A one-dimensional mixture of three Bose gases with contact repulsion

Spinless particles fill an infinite line, with ħ = 1, total density 1 and pair potentials λc δ(x − x′). We bound the ground-state energy per particle, E, at λ = 0.05, 0.1, 1 and 10.

Species | Density | Mass | c with A | c with B | c with C
A (boson) | 0.6 | 1 | 6 | 1 | 3
B (boson) | 0.2 | 1 | 1 | 6 | 1
C (boson) | 0.2 | 1 | 3 | 1 | 6

Bounds on E and e(γ) are rounded outwards (lower ones down, upper ones up). Gaps come from the printed numbers.

A Lieb–Liniger gas of density n, inverse mass μ and coupling g has the energy density μn³e(γ)/2, with γ = g/(μn). Here e rises from γ at weak coupling to π²/3, and is enclosed from its integral equation, at the unrounded γ. The lowest state of any symmetry is bosonic, so this is a lower bound for any set of species that share μ and g. Split H into such pieces, where the μ's of those that hold a species add to at most its 1/mass, and the g's of those that hold a pair to at most its λc. The pieces' energies add to a lower bound.

λ | Piece | n | μ | g | γ | e(γ) ≥ | Energy
0.05 | ABC | 1 | 0.21 | 0.05 | 0.238 | 0.19244 | 0.0202062
0.05 | AC | 0.8 | 0.37 | 0.1 | 0.338 | 0.26184 | 0.0248015
0.05 | A | 0.6 | 0.42 | 0.15 | 0.595 | 0.42301 | 0.0191877
0.05 | B | 0.2 | 0.79 | 0.25 | 1.58 | 0.89535 | 0.0028293
0.05 | C | 0.2 | 0.42 | 0.15 | 1.79 | 0.97338 | 0.0016353
So E ≥ 0.06866.
0.1 | ABC | 1 | 0.22 | 0.1 | 0.455 | 0.3377 | 0.03715
0.1 | AC | 0.8 | 0.37 | 0.2 | 0.676 | 0.4691 | 0.04443
0.1 | A | 0.6 | 0.41 | 0.3 | 1.22 | 0.7421 | 0.03286
0.1 | B | 0.2 | 0.78 | 0.5 | 3.21 | 1.404 | 0.00438
0.1 | C | 0.2 | 0.41 | 0.3 | 3.66 | 1.511 | 0.00248
So E ≥ 0.1213.
1 | ABC | 1 | 0.35 | 1 | 2.86 | 1.313 | 0.2298
1 | AC | 0.8 | 0.44 | 2 | 5.68 | 1.874 | 0.2111
1 | A | 0.6 | 0.21 | 3 | 23.8 | 2.803 | 0.0636
1 | B | 0.2 | 0.65 | 5 | 38.5 | 2.973 | 0.0077
1 | C | 0.2 | 0.21 | 3 | 71.4 | 3.113 | 0.0026
So E ≥ 0.514.
10 | ABC | 1 | 0.95 | 10 | 10.5 | 2.346 | 1.1144
10 | AC | 0.8 | 0.0483 | 20 | 518 | 3.264 | 0.0404
10 | A | 0.6 | 0.0017 | 30 | 29400 | 3.288 | 0.0006
10 | B | 0.2 | 0.05 | 50 | 5000 | 3.287 | 0.0007
10 | C | 0.2 | 0.0017 | 30 | 88200 | 3.288 | 0.00002
So E ≥ 1.156.

From above, a group of species shares one Lieb–Liniger wavefunction, with μ averaged over its particles and g over its pairs. Groups that overlap are independent, and add the mean field λc n n′ for each two of their species.

λ | Group | n | μ | g | γ | e(γ) ≤ | Energy
0.05 | A | 0.6 | 1 | 0.3 | 0.500 | 0.3660 | 0.039528
0.05 | B | 0.2 | 1 | 0.3 | 1.50 | 0.8624 | 0.003450
0.05 | C | 0.2 | 1 | 0.3 | 1.50 | 0.8624 | 0.003450
Mean field adds 0.026000, so E ≤ 0.07243.
0.1 | AC | 0.8 | 1 | 0.4875 | 0.609 | 0.4313 | 0.11041
0.1 | B | 0.2 | 1 | 0.6 | 3.00 | 1.353 | 0.00541
Mean field adds 0.01600, so E ≤ 0.1319.
1 | AC | 0.8 | 1 | 4.875 | 6.09 | 1.9312 | 0.4944
1 | B | 0.2 | 1 | 6 | 30.0 | 2.8934 | 0.0116
Mean field adds 0.1600, so E ≤ 0.666.
10 | ABC | 1 | 1 | 36.8 | 36.8 | 2.961 | 1.4805
So E ≤ 1.481.

Method | λ = 0.05 | λ = 0.1 | λ = 1 | λ = 10
E ≥, pieces of one species (0.03 s per λ) | 0.04642 | 0.0798 | 0.272 | 0.367
E ≥, pieces of up to two species (0.07 s) | 0.06834 | 0.1204 | 0.487 | 0.814
E ≥, pieces of up to three species (0.07 s) | 0.06866 | 0.1213 | 0.514 | 1.156
E ≤, all independent | 0.07243 | 0.1319 | 0.793 | 5.568
E ≤, one group | 0.07635 | 0.1410 | 0.759 | 1.481
E ≤, all apart | 0.11804 | 0.2130 | 0.960 | 1.541
E ≤, best grouping | 0.07243 | 0.1319 | 0.666 | 1.481
best gap/upper bound | 5.2% | 8.0% | 23% | 22%